Raising a lower bound a few operators at a time: 4 electrons in 3 orbitals of vinyl fluoride with its H4–C1–C2–F dihedral at 95°

Vinyl fluoride (C₂H₃F, SMILES C=CF, with its heavy atoms numbered from the left), turned about its C1–C2 bond so that the dihedral H4–C1–C2–F is 95° (from 180°). Bond lengths in Å: C1–C2 1.31; C2–F 1.34. We keep 4 electrons in 3 localized RHF/6-31G orbitals, and freeze the other 20. Filled in the mean field: 1 = p(F), 2 = π(C1–C2). Empty: 3 = σ*(C1–C2–F).

Let a_p and b_p remove an up and a down electron from orbital p, and E_pq = a_p†a_q + b_p†b_q. Then H = Σ h_pq E_pq + ½ Σ (pq|rs) (E_pq E_rs − δ_qr E_ps) is defined by these rounded integrals, with h_pq = h_qp and (pq|rs) = (qp|rs) = (rs|pq). Any others are set to zero. That can drop small repulsion integrals, apart from their mean field, which we add to h. With that and the rounding, this H is only a model of the active space. Energies are in millihartree.
h11 = −2054, h22 = −1307, h33 = −1208, h12 = −60, h13 = −60, h23 = 97
(11|11) = 854, (11|22) = 262, (11|33) = 438, (22|22) = 456, (22|33) = 420, (33|33) = 536
(12|12) = 5, (13|13) = 37, (23|23) = 98
(11|12) = −8, (11|13) = 101, (11|23) = −73, (22|13) = −29, (22|23) = 41, (33|12) = 13, (33|13) = −10, (33|23) = −58
(12|13) = −7, (12|23) = −17

E₀ is the lowest energy of this finite-basis H for N↑ = 2 up and N↓ = 2 down electrons. Write u_p = a_p†a_p and d_p = b_p†b_p for the occupations. ⟨H⟩ is linear in the moments, the expectation values of normal-ordered products, which make up the reduced density matrices (RDMs). As H is real, we can take the state to be real, so that a product and its adjoint have the same moment. We also average every state over exchanging up and down, so that ⟨d1⟩ = ⟨u1⟩ and so on. Minimizing ⟨H⟩ over all values of the moments that meet a chosen set of necessary conditions is a semidefinite program, and gives a lower bound (the variational 2-RDM method, or bootstrap).

The N-representability conditions that we impose are:
- Sum rules: ⟨(N↑ − 2)X⟩ = ⟨(N↓ − 2)X⟩ = 0, where X is 1, a_p†a_q or b_p†b_q.
- Box bounds: a product of occupations has a moment between 0 and 1, and any other moment is within ±0.5.
- ⟨A†A⟩ ≥ 0 for each single operator A that is a product of one or two creators or annihilators.
- The square O†O has ⟨O†O⟩ ≥ 0 for every real combination O of the operators in a chosen basis, so that their moment matrix ⟨A†B⟩ is positive semidefinite. It has a block for each way of changing N↑ and N↓, up to exchanging them: a†a (with b†b and 1), a†b, aa, ba, a†a†, a†b†, a and a†. Complete blocks give the P (pair), Q (hole pair) and G (particle–hole) conditions. With only two holes, Q alone would already be exact.

This H is small enough to diagonalize, so we do that first. To make a trial state, we take the main kets of the exact lowest state, and optimize and round their amplitudes. This trial state, which we don't normalize, gives an upper bound. In its kets, pq creates the singlet pair a_p†b_q† + a_q†b_p†, and pp creates a_p†b_p†.
ψ = 200|11 22⟩ − 22|11 33⟩ − 4|11 23⟩ − 4|22 33⟩ − |12 33⟩
Its energy is U ≈ −4385.504, and its correlation energy, counted from its first ket, is 11.5. The orbitals hold 2.00, 1.98 and 0.03 electrons, each rounded separately. By the gap we mean U minus the lower bound, and by a gain or loss a rise or fall of the lower bound. We also solve with complete blocks beforehand, and use that bound and E₀ to judge our progress and decide when to stop.

We start with an empty basis. The bound is then −5525.

At each step we look for single operators or small groups that would rule out the current minimizer, and shortlist them, mainly by cheap estimates that use ψ. We try each candidate by solving again, and keep the one that raises the bound most per operator. Those that we show or work through are picked afterwards: the winner, and a sample that favours large gains and violations. Choices are made before rounding, and ties or very near ties are broken arbitrarily. Gains, losses and computed bounds follow from the rounded gaps, so a very small gain or loss shows as zero. Moments, matrix entries, weights and other diagnostics are each rounded from unrounded values, so they can disagree in the last digits, or show as zero when small. Numbers are computed in floating point unless they are called proved. Proved bounds are rounded outwards, and the windows between them come from the printed numbers, as do percentages. By the minimizer we mean the optimal moments, taken near their analytic centre if they aren't unique.

The dual solution is a certificate: it writes ⟨H⟩ as the bound plus nonnegative terms, such as weighted squares. A term's slack is its value in ψ, so the slacks add up to the gap and show where the bound, or ψ, falls short. In a tight certificate, an operator's square can therefore have a large weight only if the operator nearly annihilates ψ. A certificate's split into squares isn't unique, so squares that we quote in different places can come from different splits.

Step 1. The gap is 1139. We try 22 candidates, and show 10.
(a) The minimizer has ⟨d1a1†a3⟩ = −0.5 (0.00 in ψ; coefficient 404 in ⟨H⟩, counting every term with this moment) and ⟨a1†b2†b1a2⟩ = −0.5 (0.00 in ψ; coefficient 10 in ⟨H⟩). For A = a1†b1, B = a1†b3 and C = a2†b2,
⟨A†A⟩ = ⟨u1⟩ − ⟨u1d1⟩ = 0
⟨A†B⟩ = ⟨a1†a3⟩ − ⟨d1a1†a3⟩ = 0.75, ⟨B†B⟩ = ⟨u3⟩ − ⟨u1d3⟩ = 0
⟨A†C⟩ = −⟨a1†b2†b1a2⟩ = 0.5, ⟨B†C⟩ = −⟨a1†b2†b3a2⟩ = −0.5, ⟨C†C⟩ = ⟨u2⟩ − ⟨u2d2⟩ = 0
So O = A − B − 0.9C has ⟨O†O⟩ = −3.3, against less than 0.01 in ψ.
Adding a1†b1, a1†b3 and a2†b2 would constrain ⟨d1a1†a3⟩, ⟨a1†b2†b3a2⟩ and ⟨a1†b2†b1a2⟩, whose box-bound terms have slack 130 + 34 + 5 = 169. They gain 353.
(b) The minimizer has ⟨a1†b2†b1a2⟩ = −0.5 (0.00 in ψ; coefficient 10 in ⟨H⟩) and ⟨a1†b2†b1a3⟩ = 0.5 (0.00 in ψ; coefficient −28 in ⟨H⟩). For A = a1†b1, B = a2†b2, C = a1†b3 and D = a2†b3,
⟨A†A⟩ = ⟨u1⟩ − ⟨u1d1⟩ = 0
⟨A†B⟩ = −⟨a1†b2†b1a2⟩ = 0.5, ⟨B†B⟩ = ⟨u2⟩ − ⟨u2d2⟩ = 0
⟨A†C⟩ = ⟨a1†a3⟩ − ⟨d1a1†a3⟩ = 0.75, ⟨B†C⟩ = −⟨a1†b2†b3a2⟩ = −0.5, ⟨C†C⟩ = ⟨u3⟩ − ⟨u1d3⟩ = 0
⟨A†D⟩ = −⟨a1†b2†b1a3⟩ = −0.5, ⟨B†D⟩ = ⟨a2†a3⟩ − ⟨d2a2†a3⟩ = 0.75, ⟨C†D⟩ = −⟨d3a1†a2⟩ = 0, ⟨D†D⟩ = ⟨u3⟩ − ⟨u2d3⟩ = 0
So O = A − B − 0.8C + 0.8D has ⟨O†O⟩ = −5.0, against 0.01 in ψ.
Adding a1†b1, a1†b3, a2†b2 and a2†b3 would constrain ⟨d1a1†a3⟩, ⟨d2a2†a3⟩, ⟨a1†b2†b3a2⟩, ⟨a1†b2†b1a3⟩ and ⟨a1†b2†b1a2⟩, whose box-bound terms have slack 130 + 109 + 34 + 14 + 5 = 292. They gain 650.
Gains from other candidates: a2†a3, d1, b2†b1 and d2 → 329; a1†b1 and a1†b3 → 314; a1†b1, a2†b2 and a2†b3 → 302; b3a2 and b2a3 → 98; a1†b1† and a3†b1† → 314; a1†b2† and a3†b2† → 130; a2†b1† and a2†b3† → 130; a2†b2† and a3†b2† → 283.
We keep a1†b1, a1†b3, a2†b2 and a2†b3. Since a2†b3 puts an electron into the nearly full π(C1–C2), it nearly annihilates ψ, and its square averages to only 0.012 there. The new certificate has a2†b3 in the square of a2†b3 − 0.8 a2†b2 + 0.05 a1†b1 − 0.04 a1†b3, with weight 282, and its cross terms with a2†b3 supply all of the coefficient −28 of ⟨a1†b2†b1a3⟩ in ⟨H⟩.

Step 2. The gap is 489. We try 22 candidates, and show 10.
(a) The minimizer has ⟨a2†b3†b2a3⟩ = −0.5 (0.00 in ψ; coefficient 196 in ⟨H⟩), ⟨u2⟩ = 1, ⟨u3⟩ = 0 and ⟨u2d3⟩ = 0. For O = a2†b3† + a3†b2†,
⟨O†O⟩ = 2[1 − ⟨u2⟩ − ⟨u3⟩ + ⟨u2d3⟩] + 2⟨a2†b3†b2a3⟩ = 0.00 − 1.00 = −1.00, against less than 0.01 in ψ.
Adding a2†b3† and a3†b2† would constrain ⟨a2†b3†b2a3⟩, whose box-bound term has slack 98. They gain 98.
(b) The minimizer has ⟨a1†b3†b1a3⟩ = −0.5 (0.00 in ψ; coefficient 74 in ⟨H⟩), ⟨u1⟩ = 1, ⟨u1d1⟩ = 1 and ⟨u3d3⟩ = 0. For O = a1†b1 − a3†b3,
⟨O†O⟩ = [⟨u1⟩ − ⟨u1d1⟩] + [⟨u3⟩ − ⟨u3d3⟩] + 2⟨a1†b3†b1a3⟩ = 0.00 + 0.00 − 1.00 = −1.00, against less than 0.01 in ψ.
Adding a3†b3 would constrain ⟨a2†b3†b2a3⟩, ⟨d3a1†a3⟩, ⟨a1†b3†b1a3⟩ and ⟨d3a2†a3⟩, whose box-bound terms have slack 98 + 38 + 37 + 28 = 201. It gains 200.
Gains from other candidates: a1†a3, b2†b1 and d3 → 146; a2†a3 and b2†b3 → 98; a1†b2 → 172; a2†b1 → 162; b3a1, b1a3 and b3a3 → 75; b3a2, b2a3 and b3a3 → 126; a1†b1†, a2†b3† and a3†b2† → 112; a2†b2† and a3†b3† → 86.
We keep a3†b3, which flips the spin in σ*(C1–C2–F).

Step 3. The gap is 288.5. We try 22 candidates, and show 11.
(a) The minimizer has ⟨a2†b2†b3a3⟩ = −0.5 (−0.11 in ψ; coefficient 196 in ⟨H⟩), ⟨u2d2⟩ = 1 and ⟨u3d3⟩ = 0. For O = b3a3 + 0.4 b2a2,
⟨O†O⟩ = ⟨u3d3⟩ + 0.16⟨u2d2⟩ + 0.8⟨a2†b2†b3a3⟩ = 0.00 + 0.16 − 0.40 = −0.24, against 0.083 in ψ.
Adding b2a2 and b3a3 would constrain ⟨a2†b2†b3a3⟩, whose box-bound term has slack 77. They gain 78.4.
(b) The minimizer has ⟨d2a1†a2⟩ = 0.5 (0.00 in ψ; coefficient 0 in ⟨H⟩), ⟨u2⟩ = 1 and ⟨u1d2⟩ = 1. For O = a1†b2 + a2†b2,
⟨O†O⟩ = [⟨u2⟩ − ⟨u1d2⟩] + [⟨u2⟩ − ⟨u2d2⟩] − 2⟨d2a1†a2⟩ = 0.00 + 0.00 − 1.00 = −1.00, against less than 0.01 in ψ.
Adding a1†b2 would constrain ⟨d1a1†a2⟩, ⟨a1†b3†b2a2⟩, ⟨a1†a2⟩, ⟨d2a1†a2⟩ and 2 more, whose box-bound terms have slack 39 + 34 + 24 + 23 + 1 = 121. It gains 144.0.
(c) The minimizer has ⟨u3⟩ = 0 and ⟨u2u3⟩ = 0. For O = b2†b3 + 0.4 a3†a2,
⟨O†O⟩ = [⟨u3⟩ − ⟨u2u3⟩] + 0.16[⟨u2⟩ − ⟨u2u3⟩] + 0.8⟨a2†b2†b3a3⟩ = 0.00 + 0.16 − 0.40 = −0.24, against 0.083 in ψ.
Adding a3†a2 and b2†b3 would constrain ⟨a2†b2†b3a3⟩, whose box-bound term has slack 77. They gain 76.9.
Gains from other candidates: a1†a2 and b2†b3 → 34.0; a2†a3 and b1†b2 → 34.0; a2†a3 and b3†b2 → 76.9; a2†b1 → 124.0; b1a1, b2a2 and b3a3 → 115.4; a1†b3† and a2†b3† → 94.0; a2†b2† and a3†b3† → 86.3; a3†b1† and a3†b2† → 94.0.
We keep a1†b2, which moves an electron from π(C1–C2) to p(F) and flips its spin. Since a1†b2 puts an electron into the nearly full p(F), it nearly annihilates ψ, and its square averages to only 0.0004 there. The new certificate has a1†b2 in the square of a1†b2 + 0.32 a1†b1 + 0.28 a2†b2 + 0.09 a2†b3 + …, with weight 398, and its cross terms with a1†b2 supply all of the coefficient −68 of ⟨a1†b3†b2a2⟩ in ⟨H⟩.

In tables, O combines the new operators, and perhaps some already in the basis, so that its square has a negative average at the minimizer.

Step 4. The gap is 144.5. We try 22 candidates, and show 9.
Terms with most slack, taking at most one from each block: 196(0.5 + ⟨a2†b2†b3a3⟩) has 77; 74(0.5 + ⟨a1†b1†b3a3⟩) has 36.
The minimizer has ⟨a1†b1†b3a2⟩ = 0.5 (0.00 in ψ; coefficient −28 in ⟨H⟩), ⟨u1⟩ = 1, ⟨u2⟩ = 1, ⟨u1d2⟩ = 1 and ⟨u1d3⟩ = 0. For O = a1†b2 + 0.4 a3†b1,
⟨O†O⟩ = [⟨u2⟩ − ⟨u1d2⟩] + 0.16[⟨u1⟩ − ⟨u1d3⟩] − 0.8⟨a1†b1†b3a2⟩ = 0.00 + 0.16 − 0.40 = −0.24, against 0.16 in ψ.
Adding a3†b1 would constrain ⟨a1†b1†b3a3⟩ and ⟨a1†b1†b3a2⟩, whose box-bound terms have slack 36 + 14 = 50. It gains 49.4.
Other candidates:
add | O | ⟨O†O⟩ | in ψ | gain
a2†a3, b3†b2 | a2†a3 + 0.4 b3†b2 | −0.24 | 0.083 | 80.7
a2†b1 | a1†b2 − a2†b1 | −1.0 | 0.02 | 19.0
a3†b2 | a2†b2 − a2†b3 + 0.7 a3†b2 | −0.91 | 0.37 | 89.1
b1a1, b2a2, b3a3 | b3a3 + 0.5 b1a1 + 0.5 b2a2 | −0.75 | 0.38 | 116.1
b2a2, b3a3 | b3a3 + 0.4 b2a2 | −0.24 | 0.083 | 78.9
a1†b1†, a2†b2† | a1†b1† + a2†b2† | −1.0 | 0.02 | 5.0
a1†b1†, a2†b3† | a1†b1† − a2†b3† | −1.0 | <0.01 | 14.0
a1†b1†, a3†b3† | a1†b1† + 0.4 a3†b3† | −0.24 | 0.14 | 36.2
We keep a3†b2, which moves an electron from π(C1–C2) to σ*(C1–C2–F) and flips its spin. To see why a2†b3 and a3†b2 go together, note that a2†b3|11 33⟩ = −a3†b2|11 22⟩. These kets have amplitudes −22 and 200 in ψ, so they cancel in a2†b3 − 0.11 a3†b2. Its square averages to 0.00002 in ψ, against 0.012 for a2†b3 alone. The new certificate has a3†b2 in the square of a2†b3 − 0.11 a3†b2 − 0.06 a2†b2 + 0.05 a1†b1 + …, with weight 879, and its cross terms with a3†b2 supply all of the coefficient 196 of ⟨a2†b2†b3a3⟩ in ⟨H⟩.

Step 5. The gap is 55.4. We try 22 candidates, and show 10.
Terms with most slack: 74(0.5 + ⟨a1†b1†b3a3⟩) has 36; 28(0.5 − ⟨a1†b1†b3a2⟩) has 14.
(a) The minimizer has ⟨a1†b1†b2a2⟩ = −0.5 (0.00 in ψ; coefficient 10 in ⟨H⟩), ⟨u1⟩ = 1.00, ⟨u2⟩ = 0.99 and ⟨u1d2⟩ = 0.99. For O = a1†b2 − a2†b1,
⟨O†O⟩ = [⟨u2⟩ − ⟨u1d2⟩] + [⟨u1⟩ − ⟨u1d2⟩] + 2⟨a1†b1†b2a2⟩ = 0.00 + 0.01 − 1.00 = −0.99, against 0.02 in ψ.
Adding a2†b1 would constrain ⟨a1†b1†b3a2⟩ and ⟨a1†b1†b2a2⟩, whose box-bound terms have slack 14 + 5 = 19. It gains 19.0.
(b) The minimizer has ⟨a1†b1†b3a2⟩ = 0.5 (0.00 in ψ; coefficient −28 in ⟨H⟩) and ⟨u1d3⟩ = 0.01. For O = a1†b2 + 0.4 a3†b1,
⟨O†O⟩ = [⟨u2⟩ − ⟨u1d2⟩] + 0.16[⟨u1⟩ − ⟨u1d3⟩] − 0.8⟨a1†b1†b3a2⟩ = 0.00 + 0.16 − 0.40 = −0.24, against 0.16 in ψ.
Adding a3†b1 would constrain ⟨a1†b1†b3a3⟩ and ⟨a1†b1†b3a2⟩, whose box-bound terms have slack 36 + 14 = 50. It gains 48.9.
(c) The minimizer has ⟨a1†b1†b3a3⟩ = −0.5 (−0.02 in ψ; coefficient 74 in ⟨H⟩), ⟨u1d1⟩ = 1.00, ⟨u2d3⟩ = 0.00, ⟨u3d3⟩ = 0.01 and ⟨d3a2†a3⟩ = 0.00. For O = b3a2 − b3a3 − 0.7 b1a1,
⟨O†O⟩ = ⟨u2d3⟩ + ⟨u3d3⟩ + 0.49⟨u1d1⟩ − 2⟨d3a2†a3⟩ − 1.4⟨a1†b1†b3a2⟩ + 1.4⟨a1†b1†b3a3⟩ = 0.00 + 0.01 + 0.49 + 0.00 − 0.70 − 0.70 = −0.90, against 0.47 in ψ.
Adding b1a1, b3a2 and b3a3 would constrain ⟨a1†b1†b3a3⟩ and ⟨a1†b1†b3a2⟩, whose box-bound terms have slack 36 + 14 = 50. They gain 41.7.
Gains from other candidates: a2†a1, a3†a1 and b1†b2 → 17.9; a3†a1 and b1†b3 → 31.9; b1a1 and b3a3 → 27.0; a1†b1† and a2†b3† → 14.0; a1†b1†, a2†b3† and a3†b2† → 14.0; a1†b1† and a3†b2† → 14.0; a1†b1† and a3†b3† → 35.7.
We keep a3†b1, which moves an electron from p(F) to σ*(C1–C2–F) and flips its spin.

Step 6. The gap is 6.49. We try 22 candidates, and show 7.
Terms with most slack: 10(0.5 + ⟨a1†b1†b2a2⟩) has 5.0; the square of a1†b3 − 0.75 a1†b2 − 0.5 a1†b1 − 0.23 a3†b3 + … with weight 457 has 1.1.
(a) The minimizer has ⟨a1†b1†b3a2⟩ = 0.019 (0.000 in ψ; coefficient −28 in ⟨H⟩), ⟨u1⟩ = 0.996, ⟨u3⟩ = 0.017, ⟨u1u2⟩ = 0.983 and ⟨u1u3⟩ = 0.012. For O = b1†b3 − 0.8 a2†a1,
⟨O†O⟩ = [⟨u3⟩ − ⟨u1u3⟩] + 0.64[⟨u1⟩ − ⟨u1u2⟩] − 1.6⟨a1†b1†b3a2⟩ = 0.0050 + 0.0083 − 0.0304 = −0.0171, against 0.0090 in ψ.
Adding a2†a1 and b1†b3 gains 0.14.
(b) The minimizer has ⟨a1†b1†b2a2⟩ = −0.5 (0.00 in ψ; coefficient 10 in ⟨H⟩). For A = a1†b1† and B = a2†b2†,
⟨A†A⟩ = 1 − 2⟨u1⟩ + ⟨u1d1⟩ = 0
⟨A†B⟩ = ⟨a1†b1†b2a2⟩ = −0.5, ⟨B†B⟩ = 1 − 2⟨u2⟩ + ⟨u2d2⟩ = 0.01
So O = A + B has ⟨O†O⟩ = −1.0, against 0.02 in ψ.
Adding a1†b1† and a2†b2† would constrain ⟨a1†b1†b2a2⟩, whose box-bound term has slack 5.0. They gain 5.00.
(c) The minimizer has ⟨a1†b1†b2a2⟩ = −0.5 (0.00 in ψ; coefficient 10 in ⟨H⟩), ⟨u2⟩ = 0.99 and ⟨u1d2⟩ = 0.99. For O = a1†b2 − a2†b1,
⟨O†O⟩ = [⟨u2⟩ − ⟨u1d2⟩] + [⟨u1⟩ − ⟨u1d2⟩] + 2⟨a1†b1†b2a2⟩ = 0.00 + 0.01 − 1.00 = −0.99, against 0.02 in ψ.
Adding a2†b1 would constrain ⟨a1†b1†b2a2⟩, whose box-bound term has slack 5.0. It gains 5.58.
Gains from other candidates: a2†a1 and b1†b2 → 4.93; b1a1, b2a2 and b3a3 → 2.39; a1†b1† and a2†b3† → 0.34; a1†b1† and a3†b2† → 0.34.
We keep a2†b1, which moves an electron from p(F) to π(C1–C2) and flips its spin.

If a square averages to −v at the minimizer, forcing it up to zero should raise the bound by about kv²/2, where k is its stiffness. A new operator often gains more than that, since it allows other squares too. One extra solve gives the stiffness of every square: 1/k = gᵀ(∇²Φ)⁻¹g, where g is the gradient of that average with respect to the independent moments, and Φ = −μ Σ log det is the interior-point solver's barrier, summed over the blocks and scalar inequalities, at the central path's point with μ = gap/200. These estimates can be a poor guide, so we leave them out at steps where box bounds account for much of the gap, and out of a step's table, or its set of worked examples, if that has an estimate far above the gap.

Step 7. The gap is 0.910. We try 22 candidates, and show 11.
Terms with most slack: the square of a1†b3 − 0.24 a1†b1 + 0.16 a2†b3 − 0.09 a1†b2 + … with weight 820 has 0.41; the square of a1†b1† with weight 405 has 0.16.
(a) The minimizer has ⟨u2u3⟩ = 0.0022 (0.0004 in ψ) and ⟨u3a1†a2⟩ = 0.0020 (0.0006 in ψ; coefficient 52 in ⟨H⟩). For A = b2†b3, B = b1†b3 and C = a3†a2,
⟨A†A⟩ = ⟨u3⟩ − ⟨u2u3⟩ = 0.01247
⟨A†B⟩ = −⟨u3a1†a2⟩ = −0.00197, ⟨B†B⟩ = ⟨u3⟩ − ⟨u1u3⟩ = 0.0022
⟨A†C⟩ = ⟨a2†b2†b3a3⟩ = −0.1097, ⟨B†C⟩ = ⟨a1†b2†b3a3⟩ = 0.0054, ⟨C†C⟩ = ⟨u2⟩ − ⟨u2u3⟩ = 0.985
So O = A + 0.5B + 0.1C has ⟨O†O⟩ = −0.00050, against 0.00048 in ψ.
Adding a3†a2, b1†b3 and b2†b3 would give the enlarged matrix the lowest eigenvalue −0.00045, whose eigenvector's square has stiffness 310000, which suggests a gain of 0.031. They gain 0.028.
(b) The minimizer has ⟨a1†b1†b3a3⟩ = −0.041 (−0.020 in ψ; coefficient 74 in ⟨H⟩). For A = a1†b1† and B = a3†b3†,
⟨A†A⟩ = 1 − 2⟨u1⟩ + ⟨u1d1⟩ = 0
⟨A†B⟩ = ⟨a1†b1†b3a3⟩ = −0.041, ⟨B†B⟩ = 1 − 2⟨u3⟩ + ⟨u3d3⟩ = 0.98
So O = A + 0.04B has ⟨O†O⟩ = −0.0017, against 0.00039 in ψ.
Adding a1†b1† and a3†b3† would give eigenvalue −0.0017 and stiffness 300000, so we expect 0.43. They gain 0.817.
Gains from other candidates: a1†b1† and a1†b3† → 0.110; a1†b1† and a2†b1† → 0.067; a1†b1†, a2†b2† and a3†b3† → 0.906; a1†b1†, a2†b3† and a3†b3† → 0.877; a1†b1† and a3†b1† → 0.110; a2†b2† and a2†b3† → 0.065; a2†b2† and a3†b3† → 0.758; a3†b1† and a3†b2† → 0.125; a3†b2† and a3†b3† → 0.037.
We keep a1†b1† and a3†b3†. Note that a1†b1†|22 33⟩ = a3†b3†|11 22⟩. These kets have amplitudes −4 and 200 in ψ, so they cancel in a1†b1† + 0.02 a3†b3†. Its square averages to 0 in ψ, against 0.00039 for a1†b1† alone. The new certificate has a3†b3† in the square of a1†b1† + 0.021 a3†b3†, with weight 1379, and its cross terms with a3†b3† supply 58 of the coefficient 74 of ⟨a1†b1†b3a3⟩ in ⟨H⟩.

With 11 operators added, the bound is −4385.597 and the gap is 0.093. We stop here, because little is left to gain in this way.

To judge what completing one block would gain, we can add up kv²/2 over the negative eigenvectors that it would have at the last minimizer:
block | lowest eigenvalue | Σ kv²/2 | gain
a†a | −0.00037 | 0.10 | 0.040
aa | 0.0005 | 0 | 0.000
ba | 0.0002 | 0 | 0.000
a†a† | 0 | 0 | 0.000
a†b† | −0.0032 | 0.22 | 0.089
Completing every block, which gives all of P, Q and G, would leave a gap of 0.004. Adding the T1 and T2 conditions as well, ⟨O†O + OO†⟩ ≥ 0 for every cubic O, would leave 0.004.

To see which of the first 6 choices still matter, we take each out of the final basis in turn:
operators | gain when added | loss if removed now
a1†b1, a1†b3, a2†b2, a2†b3 | 650 | 744
a3†b3 | 200 | 135.5
a1†b2 | 144.0 | 9.37
a3†b2 | 89.1 | 87.2
a3†b1 | 48.9 | 0.426
a2†b1 | 5.58 | 5.44

For a proof in whole numbers, we take the conditions that we chose, and leave out operators or split blocks wherever that loses little. We then search for whole numbers near their sum-of-squares certificate for 40⟨H⟩, by lattice reduction and simulated annealing. Each Gram matrix Z below is given by its lower triangle. It is positive semidefinite, since in Gaussian elimination every pivot is positive, and so Σ Z_AB ⟨A†B⟩ ≥ 0.

a2†b3: 36963
a3†b3: −3548 17216
a1†b3: 1868 −435 15779
a2†b2: −11552 −3920 1467 14124
a1†b1: 718 −1480 −9569 −200 11971
a1†b2: 1466 −471 −1494 4148 3296 3456
a3†b2: −3920 850 −178 934 −158 −254 432
a2†b1: 1285 471 534 −1260 232 −200 −106 222
a3†b1: 178 −54 −320 −107 200 26 −20 −4 8
Pivots: 36963, 16875, 15681, 8766, 5853, 132, 0.22, 7.6, 0.010

a1†b1†: 53857
a3†b3†: 1160 25
Pivots: 53857, 0.02

Single squares, with |O|² = O†O: 19922|a1†b3†|²
Sum rules: (N↑ − 2)(−50724 + 13440 u1 + 2080 a1†a2 − 1920 a1†a3 + 7120 u2 − 10560 a2†a3 + 18640 u3 − 7726 d1 + 5776 b1†b2 − 2578 b1†b3 + 32364 d2 − 14676 b2†b3 + 38631 d3)
Subtract the averages of all these from 40⟨H⟩. For example, these coefficients of 40⟨H⟩ split as follows:
⟨a1†a2⟩: −9600 = 4032 (a†b) − 13632 (sum rules)
⟨a2†a3⟩: 15520 = −24392 (a†b) + 39912 (sum rules)
⟨u1a2†a3⟩: −10560 = −10560 (sum rules)
⟨d1a2†a3⟩: −11680 = 2996 (a†b) − 14676 (sum rules)
⟨a1†b1†b3a3⟩: 2960 = 640 (a†b) + 2320 (a†b†)
⟨d2a2†a3⟩: 6560 = 21236 (a†b) − 14676 (sum rules)
⟨a2†b3†b2a3⟩: 7840 = 7840 (a†b)
⟨a2†b2†b3a3⟩: 7840 = 7840 (a†b)
⟨d3a2†a3⟩: −9280 = 5396 (a†b) − 14676 (sum rules)
The remainder is −175252 − 173⟨u1⟩, which by the box bounds is at least −175425.
So E₀ ≥ −175425/40. The computed bound was −4385.597, so this shorter proof gives up 0.028.

With the trial state, we have proved −4385.625 ≤ E₀ ≤ −4385.503, a window of 0.122, or 1.1% of ψ's correlation energy. Our earlier diagonalization gave E₀ ≈ −4385.508, so the lower bound is off by 0.117 and the upper by 0.005.